Weighted clusters for the spin-1 Heisenberg model on a bond-depleted hyperkagome lattice, J = (1, −0.8)

Spins 1 sit on an infinite hyperkagome lattice with 1/4 of its bonds removed. Its 3D cell has six sites (A1 to A3, B1 to B3), and B2(−1,0,0) is B2 shifted by (−1,0,0) cells. Each cell's nine bonds form two symmetry classes:
class 1, J₁ = 1: A1–B1, A1–B2(−1,0,0), A2–B1(0,−1,0), A2–B3, A3–B2, A3–B3(1,1,1) (making chains)
class 2, J₂ = −0.8: A1–A2, A1–A3, A2–A3 (making triangles)
H = Σ J Sᵢ·Sⱼ counts each bond once, with ħ = 1. Bound the ground-state energy per site, e.

Bounds are rounded outwards (lower ones down, upper ones up). Unless stated otherwise, gaps and percentages come from the printed numbers.

Let c₁, c₂ be the means of ⟨S·S⟩ over each class. Then e = c₁ − 0.4 c₂. Adding angular momenta shows −c₂ ≥ −1 on a bond and 2c₁ ≥ −3 on a two-arm star (A1, B1, B2(−1,0,0)). Multiplying by 0.4 and 0.5 and summing gives e ≥ −1.9000.

Any state bounds e from above. These repeat a unit along the given cell vectors, perhaps with commuting or disjoint gates on top, so that interval arithmetic can evaluate them on the infinite lattice.
optimized unit | repeated by | e ≤
six unentangled spins | (1,0,0) (0,1,0) (0,0,1) | −1.4 + 10⁻⁶
six spins with 9 commuting gates exp(−iθSᶻSᶻ), one a bond, in local axes | (1,0,0) (0,1,0) (0,0,1) | −1.6007
two 9-site clusters | (1,1,2) (1,0,0) (0,1,−1) | −1.5991
two 9-site clusters joined by three 3-site gates | (1,1,−1) (1,0,1) (0,1,1) | −1.6257

For Anderson's cluster bound, spread one cell's total couplings, 6 for c₁ and −2.4 for c₂, over the matching terms in a cluster, to make an operator W. Averaged over its symmetry copies, ⟨W⟩ = 6e in the ground state, so e ≥ λ/6 for its lowest eigenvalue λ. The weights can be tuned, and other terms added with weights that cancel over equivalent places, since neither changes that average. These are six of 44 clusters tried with tuned weights, each the best trade-off of bound and simplicity in its size range, except V, picked as a weaker contrast:
I, a class-1 bond with two of its four neighbours: A1, B1, A3, A2(0,1,0)
II, a class-1 bond with three of its four neighbours: A1, B1, B2(−1,0,0), A3, A2(0,1,0)
III, A1 with its four neighbours and two further sites: A1, A2, A3, B1, B2(−1,0,0), A2(0,1,0), A3(−1,0,0)
IV, a class-1 bond with its four neighbours and two further sites: A1, B1, A3, A2, B2(−1,0,0), A2(0,1,0), B3(0,1,0), A3(−1,0,0)
V, a class-2 bond with four of its five neighbours and two further sites: A1, A2, B3, B2(−1,0,0), B1, B1(0,−1,0), A1(0,−1,0), A2(0,1,0)
VI, A1 with its four neighbours and four further sites: A1, A2, A3, B1, B2(−1,0,0), A2(0,1,0), A3(−1,0,0), B3(0,1,0), B3(0,1,1)

The table has certified lower bounds on e, with the number of free weights in brackets. The gap is from a row's best bound to the best trial state's energy, relative to that energy's magnitude, 1.6257.
cluster | sites | bonds by class | equal weights | tuned weights | added pair terms | added four-site terms | gap | seconds
I | 4 | 2+1 | −1.8428 | −1.8363 (1) | −1.8362 (2) | none free | 13% | <0.1
II | 5 | 3+1 | −1.8382 | −1.8019 (2) | −1.8019 (4) | none free | 11% | 0.1
III | 7 | 4+3 | −1.7970 | −1.7218 (2) | −1.7215 (4) | none free | 5.9% | 0.3
IV | 8 | 5+3 | −1.7977 | −1.7197 (6) | −1.7147 (28) | −1.7145 (82) | 5.5% | 12
V | 8 | 6+1 | −1.8159 | −1.7527 (2) | −1.7527 (4) | none free | 7.8% | 0.7
VI | 9 | 6+3 | −1.7983 | −1.7184 (3) | −1.7145 (10) | not run | 5.5% | 3
On IV, tuned weights close 45% of the gap from −1.7977, added pair terms 2.9% and added four-site terms 0.12%. The 7 sites of III beat the 8 of V by 0.0312.

Number the sites of IV from 1 to 8. Each row's terms share its weight evenly.
for | terms | equal weight | mean in a ground state of that W | tuned weight
c₁ | 1–2 | 1.2 | −1.358 | 2.1
c₁ | 1–5 | 1.2 | −1.165 | 2.1
c₁ | 2–6 | 1.2 | −1.276 | 0.9
c₁ | 5–8 | 1.2 | −1.669 | 0.8
c₁ | 6–7 | 1.2 | −1.651 | 0.1
c₂ | 1–3 | −0.8 | 0.901 | −1.5
c₂ | 1–4 | −0.8 | 0.901 | −1.5
c₂ | 3–4 | −0.8 | 1.000 | 0.6
Equal weights let c₁ be −1.669 on 5–8 but −1.165 on the equivalent 1–5. Tuning gives these two terms the weights 0.80 and 2.1, and both means become −1.364 in a mixture of the tuned W's lowest states. For total Sᶻ = 0, 1, 2, 3, 4, W's lowest levels are −10.3205, −10.3205, −10.3205, −10.2386, −10.1128, and no other sector goes below the least of them. With these rounded weights, interval Cholesky factorization proves W ≥ −10.3205, so e ≥ −1.7201. The table's −1.7197 comes from a separate certificate, with the weights tuned to seven decimals.

That optimum still tells apart operators that the lattice makes equivalent. Added terms equalize the sets (a), (b) and (c) in turn, each the best of up to four tried, using four of the 22 further free weights.
set | added terms | mean just before its turn | weight
(a) | S·S on 1–7 | −0.960 | −0.2
(a) | S·S on 2–8 | −0.880 | 0.29
(a) | S·S on 5–6 | −0.867 | −0.09
(b) | S·S on 1–6 | 0.915 | −0.97
(b) | S·S on 1–8 | 0.935 | 0.97
(c) | S·S on 2–5 | 0.920 | −0.18
(c) | S·S on 2–7 | 0.936 | 0.18
The eight earlier weights are now 1.72, 2.03, 0.96, 0.92, 0.37, −1.5, −1.5, 0.6. With this rounding, W ≥ −10.2925, so e ≥ −1.7155, a gain of 0.0046. With unrounded weights, the three steps bring 32%, 59% and 9% of the gain. The table's −1.7147 comes from a separate certificate, with all 28 free weights tuned to seven decimals.

The best lower bound is the table's entry for IV with added four-site terms, whose certificate isn't printed. So −1.7145 ≤ e ≤ −1.6257, which is 0.2257 to 0.3145 below the unentangled state's −1.4. Quantum Monte Carlo on 1296 sites at temperature 1/20 gives an uncertified −1.6473 ± 0.0003, 76% of the way from the lower bound to the upper.
uncertified mean | optimum of cluster IV | best trial state | difference × coefficient in e
c₁ | −1.3596 | −1.3108 | 0.0488
c₂ | 0.8871 | 0.7874 | 0.0399
The last column adds up to 0.0887, which differs from cluster IV's gap of 0.0888 owing to rounding.

Retuning cluster IV, without added terms, at other values of J₂ gives these bounds, beside its uncertified means:
J₂ | e ≥ | c₁ | c₂
−1.4 | −1.9963 | −1.33 | 0.95
−1.2 | −1.9024 | −1.34 | 0.93
−1 | −1.8099 | −1.35 | 0.91
−0.6 | −1.6327 | −1.38 | 0.85
−0.4 | −1.5511 | −1.40 | 0.78
0 | −1.4365 | −1.44 | 0.00
Used as a trial state at another J₂, the original ground state has energy e + (0.5 c₂)(J₂ + 0.8), which can't be below that row's bound. Since e ≤ −1.6257, J₂ = 0 gives c₂ ≥ (−1.4365 + 1.6257)/0.4 ≥ 0.473.